Lower bounds from smaller clusters, for charges (+2, −1, −1, −1) of masses (2, 1.5, 1, 1)

Four point charges move in continuous three-dimensional space, with H = Σ pᵢ²/2mᵢ + Σᵢ<ⱼ qᵢqⱼ/rᵢⱼ and ħ = 1. Particles 1 to 4 have charges +2, −1, −1, −1 and masses 2, 1.5, 1, 1. E is the bottom of the spectrum, at zero total momentum, with identical particles symmetric in space. Labels such as 12 name groups of particles. Bound E by splitting H.

Bounds are rounded outwards (lower ones down, upper ones up), with each ν in the sums over pairs rounded down. Gaps, and percentages of them, come from the printed numbers.

If H is split into pieces, E is at least the sum of their ground energies. An attraction −g/r with kinetic energy νk²/2, where the momentum k is conjugate to the separation, has the ground energy −g²/(2ν). An isolated pair has ν = 1/mᵢ + 1/mⱼ:
attracting pairs | g | ν | energy alone
12 | 2 | 7/6 | −12/7
13, 14 | 2 | 1.5 | −4/3

Drop the repulsions (23, 24, 34) and divide each particle's kinetic energy equally among its attractions. Rounded down, the pairs get ν₁₂ = 5/6; ν₁₃ = ν₁₄ = 7/6, so E ≥ −½[4/(5/6) + 2 × 4/(7/6)] ≥ −5.8286. Better, particle 1 gives 0.78 to 12, 0.11 to 13 and 0.11 to 14. Then ν₁₂ = 1.056; ν₁₃ = ν₁₄ = 1.055, and E ≥ −½[4/1.056 + 2 × 4/1.055] ≥ −5.6855.

At zero total momentum p₁ can be eliminated, and any combination Σcₙpₙ with cⱼ − cᵢ = 1 (and c₁ = 0) is conjugate to the separation of i and j. A semidefinite program picks
k₁₂ = p₂ + 0.237p₃ + 0.237p₄, ν₁₂ = 1.105
k₁₃ = 0.147p₂ + p₃ + 0.156p₄, ν₁₃ = 1.403
k₁₄ = 0.147p₂ + 0.156p₃ + p₄, ν₁₄ = 1.403
To three decimals, Σνk² is 1.166p₂² + 1.499p₃² + 1.499p₄² + 1.001p₂·p₃ + 1.001p₂·p₄ + p₃·p₄, and twice the kinetic energy is 1.167p₂² + 1.5p₃² + 1.5p₄² + p₂·p₃ + p₂·p₄ + p₃·p₄. Unrounded, the latter minus the former is positive semidefinite. So E ≥ −½[4/1.105 + 2 × 4/1.403] ≥ −4.6610.

A triple can also keep part of a repulsion. Each takes a positive part of the kinetic form, which fixes its three ν (rounded here, with their shares of the isolated values; the rest of each is spent in triples that lack that pair). Its energy is at least inf (hφ)/φ for its Hamiltonian h and any φ > 0 (Barta). Here log φ is a polynomial of 255 terms in compactified distances, and Bernstein expansions verify the infimum. With optimized shares:
123 (and likewise 124): potential −1/r₁₂ − 1.06/r₁₃ + 1/r₂₃, with ν₁₂ = 0.5817 (50%), ν₁₃ = 0.7121 (47%), ν₂₃ = 0.5304 (32%). Its pair 12 alone would have −0.8595, and the triple is above −0.89810.
134: potential −0.94/r₁₃ − 0.94/r₁₄ + 1/r₃₄, with ν₁₃ = 0.7782 (52%), ν₁₄ = 0.7782 (52%), ν₃₄ = 0.7888 (39%). Its pair 13 alone would have −0.5677, and the triple is above −0.58028.
So E ≥ −2 × 0.89810 − 0.58028 ≥ −2.3765.

From above, 200 correlated Gaussians give E ≤ −2.2794, in ball arithmetic. Relative to that energy:
pieces | E ≥ | gap | seconds
pairs, equal shares | −5.8286 | 156% | –
pairs, tuned shares | −5.6855 | 149% | –
pairs, mixed momenta | −4.6610 | 104% | 0.03
triples | −2.3765 | 4.3% | 40
Thus −2.3765 ≤ E ≤ −2.2794, from the row for triples. Triples close 96% of the gap that pairs leave.

The rest is uncertified. The triples' own trial energies add up to −2.3591, so up to about 18% of their gap comes from bounding them, and the rest from the splitting. With the repulsions dropped, the best triples would give about −4.63. In the Gaussian state the repulsion is 1.11 (23, 24) and 0.359 (34), or 62% of the pairs' gap of 2.3816. Each triple's mean in that state exceeds its bound. The last column is the loss, relative to |E|, of the best splitting without that triple and its copies.
triple | mean | excess, over all copies | loss without it
123 (×2) | −0.86446 | 0.06728 | 64%
134 | −0.55050 | 0.02978 | 23%

The relaxations' optimal ⟨1/r⟩, beside the Gaussian state's:
pairs | coupling | pairs' optimum | triples' optimum | Gaussians
12 | −2 | 1.81 | 1.5 | 1.51
13, 14 | −2 | 1.43 | 0.78 | 0.750
23, 24 | +1 | dropped | 0.49 | 0.553
34 | +1 | dropped | 0.32 | 0.359